Lehmann's bounds on two ¹Σ⁺ levels of two electrons on three charges 3/4 (line with spacings R and 3R/2, R = 2 bohr)

Two electrons move in the continuum around fixed point charges: X(1), X(2) and X(3) lie on a line in that order, with spacings R and 3R/2, where R = 2. In atomic units Ĥ = h₁ + h₂ + 1/r₁₂, with h = −∇²/2 − (3/4)/r_X(1) − (3/4)/r_X(2) − (3/4)/r_X(3). Energies omit the Coulomb energy among the centres, (9/16)/2 + (9/16)/3 + (9/16)/5 ≈ 0.581. The point group is C∞v, of whose rotations about the z axis only multiples of 45° are used to sort the states. In the sector ¹Σ⁺ (totally symmetric), the levels are E₀ ≤ E₁ ≤ …, with each multiplet counted once. Enclose the lowest few together.

Energy bounds are rounded outwards (lower ones and ρ down, upper ones up), and certified gaps are rounded up. The height above E₀ and its percentage come from the printed bounds.

The states of h below −0.121 are counted by the eigenvalues above 1 of its Birman–Schwinger kernel. Expanding that in 1518 Sturmians, with a bound on the rest, shows that eigenvalue number 31 is at most 0.963, so there are only 30: 10×σ + 6×π + 3×δ + φ. Gaussian orbitals |i⟩ approximate those, and 5×σ + 3×π + δ more allow for correlation. Bounds on their residuals prove h ≥ Σ eᵢ|i⟩⟨i| − 0.121(1 − P), where P projects on all 43. These are the main ones used below, with their radius about the centre of charge, their mean inverse distance from each kind of centre (which shows where they sit) and their e:

orbital | √⟨r²⟩ | ⟨1/r_X(1)⟩ | ⟨1/r_X(2)⟩ | ⟨1/r_X(3)⟩ | e
1σ | 2.05 | 0.63 | 0.80 | 0.32 | −0.9118
2σ | 3.00 | 0.42 | 0.39 | 0.66 | −0.6665
3σ | 3.61 | 0.46 | 0.51 | 0.40 | −0.4538
4σ | 5.0 | 0.27 | 0.26 | 0.24 | −0.3303
5σ | 6.6 | 0.20 | 0.20 | 0.24 | −0.2699
6σ | 8.0 | 0.19 | 0.21 | 0.17 | −0.2124

Without repulsion a configuration has its bare energy, the sum of its e. A state with an electron outside P is only known to lie above −0.9118 − 0.121 = −1.0328, a ceiling on every bound from these orbitals. Bazley's projection restores part of the repulsion: by Cauchy–Schwarz, 1/r₁₂ is at least the operator that is (Q r₁₂ Q)⁻¹ on a set Q of configurations and 0 elsewhere, so that replacement lowers every level.

Alone in Q, a configuration is lifted by 1/⟨r₁₂⟩, which is less than its true ⟨1/r₁₂⟩, while the others stay at their bare energies. The lowest few are:

sector | configuration | bare | ⟨r₁₂⟩ | bare + 1/⟨r₁₂⟩ | ⟨1/r₁₂⟩
¹Σ⁺ | (1σ)² | −0.9118 − 0.9118 = −1.8236 | 2.440 | −1.41 | 0.547
¹Σ⁺ | 1σ 2σ | −0.9118 − 0.6665 = −1.5783 | 3.059 | −1.25 | 0.441
¹Σ⁺ | 1σ 3σ | −0.9118 − 0.4538 = −1.3656 | 3.492 | −1.08 | 0.451
¹Σ⁺ | (2σ)² | −0.6665 − 0.6665 = −1.3330 | 3.522 | −1.05 | 0.420
¹Σ⁺ | 1σ 4σ | −0.9118 − 0.3303 = −1.2421 | 4.951 | −1.04 | 0.263
¹Σ⁺ | 1σ 5σ | −0.9118 − 0.2699 = −1.1817 | 6.546 | −1.03 | 0.200
¹Σ⁺ | 1σ 6σ | −0.9118 − 0.2124 = −1.1242 | 7.624 | −0.99 | 0.187

That projection supplies a ρ ≤ Eₙ. Take the lowest n Ritz functions ψ of K correlated Gaussians, with upper bounds λ and residuals r = (Ĥ − λ)ψ. If their matrix of (Ĥ − x)(Ĥ − ρ) has k negative eigenvalues, then at least k levels lie between x and ρ, so Eₙ₋ₖ > x. That is Lehmann's bound. Even with half its kinetic energy, h is certified to stay above −1.27. So with T the electrons' kinetic energy and any s > 0, Ĥ + c ≥ (T + s)/2 for c = 2.54 + s/2. Dividing the product by Ĥ + c gives a weighted bound, in which (ρ + c)μ takes the place of ‖r‖² when x is near λ, for a certified μ ≥ 2⟨r|(T + s)⁻¹|r⟩. For comparison, "one by one" estimates the gap from applying that to single functions from the top down, each taking as its ρ the better of the result for the level above and Bazley's bound on it.

¹Σ⁺ has 15·16/2 (σ⊗σ) + 9·10/2 (π⊗π) + 4·5/2 (δ⊗δ) + 1·2/2 (φ⊗φ) = 176 configurations. With Q made from the lowest orbitals:

orbitals | size of Q | E₀ ≥ | E₁ ≥ | E₂ ≥
1 | 1 | −1.5783 | −1.4137 | −1.3656
2 | 3 | −1.4173 | −1.3656 | −1.2421
3 | 6 | −1.4133 | −1.2421 | −1.2349
5 | 7 | −1.4109 | −1.2421 | −1.2348
8 | 13 | −1.4092 | −1.2321 | −1.1817
13 | 22 | −1.4081 | −1.2299 | −1.1242
18 | 47 | −1.4070 | −1.2290 | −1.0628
30 | 83 | −1.4063 | −1.2277 | −1.0602
36 | 121 | −1.4040 | −1.2221 | −1.0571
43 | 176 | −1.3975 | −1.2160 | −1.0523

Take n = 2, ρ = −1.053, s = 0.5 and c = 2.79. In brackets is each Ritz value's gap to its weighted lower bound, with both rounded outwards:

K | λ₀ | λ₁ | seconds
8 | −1.368 (0.268) | −1.180 (0.395) | 0.4
16 | −1.383 (0.064) | −1.197 (0.185) | 0.7
32 | −1.3882 (0.0165) | −1.204 (0.049) | 1.5
64 | −1.3894 (0.0031) | −1.2060 (0.0092) | 3.2
128 | −1.38961 (0.00037) | −1.2063 (0.0011) | 11
256 | −1.389636 (0.000040) | −1.20634 (0.00013) | 40

At K = 256, the certified gaps compare with the estimates from the matrix's diagonal alone:

level | ‖r‖²/(ρ − λ) | unweighted gap | μ(ρ + c)/(ρ − λ) | weighted gap | one by one
E₀ | 0.00778/0.336636 ≈ 0.023 | 0.024 | 7.64×10⁻⁶·1.737/0.336636 ≈ 3.9×10⁻⁵ | 0.000040 | 6.6×10⁻⁵
E₁ | 0.00866/0.15334 ≈ 0.056 | 0.057 | 1.13×10⁻⁵·1.737/0.15334 ≈ 0.00013 | 0.00013 | 0.00013

level | leading configurations (uncertified) | best enclosure | height above E₀
E₀ | (1σ)² 75%, 1σ 2σ 10% | [−1.389676, −1.389636] | —
E₁ | 1σ 2σ 69%, (1σ)² 12% | [−1.20647, −1.20634] | [0.183166, 0.183336] (±0.046%)